Local energies for Rydberg atoms with blockade on a graph of five sites and seven bonds

The bonds ⟨ij⟩ are 1–2, 1–3, 1–4, 2–3, 2–4, 3–4, 4–5. Each atom is 0 or 1 (excited, at energy δ), and bonded atoms are never both excited. Each allowed flip has amplitude −g. Enclose the lowest eigenvalue E₀ for
  (a) g = 1; δ = −2
  (b) g = 1 on sites 4, 5 and 2 elsewhere; δ = 2 on site 4 and 0 elsewhere

Bounds are rounded outwards (lower ones down, upper ones up). Percentages come from the rounded numbers as printed.

(a) No off-diagonal element is positive, so by Perron–Frobenius some ground state is nonnegative and has every symmetry. Up to the site permutations (1 2 3) and (1 2), the amplitudes (with their weights) are ψ₁ on 00000 (1), ψ₂ on 10000 (3), ψ₃ on 00010 (1), ψ₄ on 00001 (1), ψ₅ on 10001 (3). The weight w counts the configurations that share an amplitude. H is symmetric for the squared norm Σ wψ², and ⟨H⟩ = Σ wψ(Hψ)/Σ wψ². On the amplitudes, H acts as
  (Hψ)₁ = −3ψ₂ − ψ₃ − ψ₄
  (Hψ)₂ = −ψ₁ − 2ψ₂ − ψ₅
  (Hψ)₃ = −ψ₁ − 2ψ₃
  (Hψ)₄ = −ψ₁ − 2ψ₄ − 3ψ₅
  (Hψ)₅ = −ψ₂ − ψ₄ − 4ψ₅
The row sums are −5, −4, −3, −6, −6, so E₀ ≥ −6 (Gershgorin).

For any positive ψ, the lowest level is a weighted average of the entry-by-entry ratios Hψ/ψ, as the overlap of ψ with that nonnegative ground state shows. So the least ratio is a lower bound (Barta), while ⟨H⟩ is an upper bound. ψ = (2, 2, 1, 4, 4) gives Hψ = (−11, −10, −4, −22, −22), with ratios −5.5, −5, −4, −5.5, −5.5. The least gives E₀ ≥ −11/2 = −5.5, and ⟨H⟩ = (−22 − 60 − 4 − 88 − 264)/(4 + 12 + 1 + 16 + 48) = −146/27 ≤ −5.4074.

ψ = (37, 35, 11, 84, 83) gives Hψ = (−200, −190, −59, −454, −451), with ratios of about −5.41, −5.43, −5.36, −5.40, −5.43. The least gives E₀ ≥ −451/83 ≥ −5.4338, and ⟨H⟩ = (−7400 − 19950 − 649 − 38136 − 112299)/(1369 + 3675 + 121 + 7056 + 20667) ≤ −5.4255.

Hence −5.4338 ≤ E₀ ≤ −5.4255, a gap of 0.58% of the trial energy's depth below the best unsymmetrized configuration (at −4). Numerically (uncertified) E₀ ≈ −5.42555, so the lower bound has over 99% of the slack.

(b) Now
  (Hψ)₁ = −6ψ₂ − ψ₃ − ψ₄
  (Hψ)₂ = −2ψ₁ − ψ₅
  (Hψ)₃ = −ψ₁ + 2ψ₃
  (Hψ)₄ = −ψ₁ − 6ψ₅
  (Hψ)₅ = −ψ₂ − 2ψ₄
The row sums are −8, −3, 1, −7, −3, so E₀ ≥ −8.

ψ = (5, 3, 1, 5, 3) gives Hψ = (−24, −13, −3, −23, −13), with ratios of about −4.8, −4.33, −3, −4.6, −4.33. The least gives E₀ ≥ −24/5 = −4.8, and ⟨H⟩ = (−120 − 117 − 3 − 115 − 117)/(25 + 27 + 1 + 25 + 27) = −472/105 ≤ −4.4952.

ψ = (16, 9, 3, 16, 9) gives Hψ = (−73, −41, −10, −70, −41), with ratios of about −4.56, −4.56, −3.33, −4.375, −4.56. The least gives E₀ ≥ −73/16 = −4.5625, and ⟨H⟩ = (−1168 − 1107 − 30 − 1120 − 1107)/(256 + 243 + 9 + 256 + 243) = −4532/1007 ≤ −4.5004.

ψ = (69, 39, 11, 66, 38) gives Hψ = (−311, −176, −47, −297, −171), with ratios of about −4.51, −4.51, −4.27, −4.5, −4.5. The least gives E₀ ≥ −176/39 ≥ −4.5129, and ⟨H⟩ = (−21459 − 20592 − 517 − 19602 − 19494)/(4761 + 4563 + 121 + 4356 + 4332) ≤ −4.5036.

Hence −4.5129 ≤ E₀ ≤ −4.5036, a gap of 0.21% of the trial energy's depth below the best unsymmetrized configuration (at 0). Numerically E₀ ≈ −4.50368, so the lower bound has over 99% of the slack.